Stability against breakup of charges (+2, −1, −1, +1) of masses (10, 10, 1.5, 1) in a plane

Four point charges move in a continuous plane, with H = Σ pᵢ²/2mᵢ + Σᵢ<ⱼ qᵢqⱼ/rᵢⱼ and ħ = 1. Particles 1 to 4 have charges +2, −1, −1, +1 and masses 10, 10, 1.5, 1. E is the bottom of the spectrum, at zero total momentum. Labels such as 12 name groups of particles. Is there a bound state, and by how much?

All bounds are rounded outwards (lower ones down, upper ones up). Percentages come from the printed numbers and, except the first trial function's, are rounded down.

By the HVZ theorem the continuum starts at the lowest breakup into two fragments. A trial energy proves binding only against lower bounds on those. A fragment with no attraction counts as 0, and a pair with attraction −g/r and ν = 1/mᵢ + 1/mⱼ has −2g²/ν. Triples are bounded below by a verified local energy (Barta) or by their pairs. Upper bounds come from Gaussians or from their own breakups. Rounded outwards:
12: g = 2, ν = 0.2, energy −40
13: g = 2, ν = 23/30, energy [−10.4348, −10.4347]
24: g = 1, ν = 1.1, energy [−1.8182, −1.8181]
34: g = 1, ν = 5/3, energy −1.2
123: [−43.2346, −43.0524], at least 7.6% below its pair 12
124: [−40.0599, −40.0000], not shown to be below its pair 12
134: [−10.4501, −10.4347], not shown to be below its pair 13
234: [−1.8662, −1.8562], at least 2.0% below its pair 24

The breakups are:
fragments | their charges | energy
123 + 4 | 0, +1 | [−43.2346, −43.0524]
12 + 34 | +1, 0 | −41.2
124 + 3 | +2, −1 | [−40.0599, −40.0000]
13 + 24 | +1, 0 | [−12.2530, −12.2528]
134 + 2 | +2, −1 | [−10.4501, −10.4347]
234 + 1 | −1, +2 | [−1.8662, −1.8562]
14 + 23 | +3, −2 | 0
The lowest is 123 + 4.

A first trial function is exp(−Σ aᵢⱼrᵢⱼ²), with a₁₂ = 160, a₁₃ = 2.8, a₂₄ = 0.0087, a₃₄ = 0.0038 and the rest zero. Its kinetic energy is Σaν ≈ (160 × 0.2 + 2.8 × 23/30 + 0.0087 × 1.1 + 0.0038 × 5/3) ≈ 34.2. Each ⟨1/r⟩ is √(2π/Ω), where Ω is the pair's resistance in a network of conductances aᵢⱼ: Ω₁₂ = 0.006250, Ω₁₃ = 0.3568, Ω₁₄ = 80.04, Ω₂₃ = 0.3630, Ω₂₄ = 80.03, Ω₃₄ = 80.18. The potential energy is −2 × 31.71 − 2 × 4.196 + 2 × 0.2802 + 4.160 − 0.2802 − 0.2799 ≈ −67.7. The total, about −33.5, is 23% short of −43.2346.

Sums of such Gaussians, with every aᵢⱼ locally optimized as a random search adds terms, under a growing cap on their widths, give in ball arithmetic the upper bounds U. Margins are relative, and rounded down.
Gaussians | U | margin below −43.2346 | below −43.0524 (no proof) | seconds
1 | −33.59 | −22.4% | −22.0% | 0.1
3 | −41.64 | −3.69% | −3.29% | 0.3
8 | −42.81 | −0.983% | −0.564% | 0.9
20 | −43.0344 | −0.464% | −0.0419% | 2.0
60 | −43.0532 | −0.420% | 0.00185% | 4.1
200 | −43.0537 | −0.419% | 0.00301% | 12

The best U is 0.0013 below the fragments' own upper bound, but two upper bounds prove nothing. Binding stays unproved until 123 + 4 can be shown to lie above −43.0537. A separate splitting of H into triples gives E ≥ −43.43, so the binding energy is at most 0.378.

In the last trial state (⟨1/r⟩ is rounded so as to raise the energy, and ⟨r⟩ is uncertified):
pairs | qᵢqⱼ | ⟨1/r⟩ | ⟨r⟩ | ⟨r⟩ of the pair alone
12 | −2 | 39.749 | 0.0505 | 0.0500
13 | −2 | 6.1178 | 0.337 | 0.192
14 | +2 | 0.075925 | 31.1 | –
23 | +1 | 5.6303 | 0.340 | –
24 | −1 | 0.076000 | 31.1 | 0.550
34 | −1 | 0.078745 | 31.1 | 0.833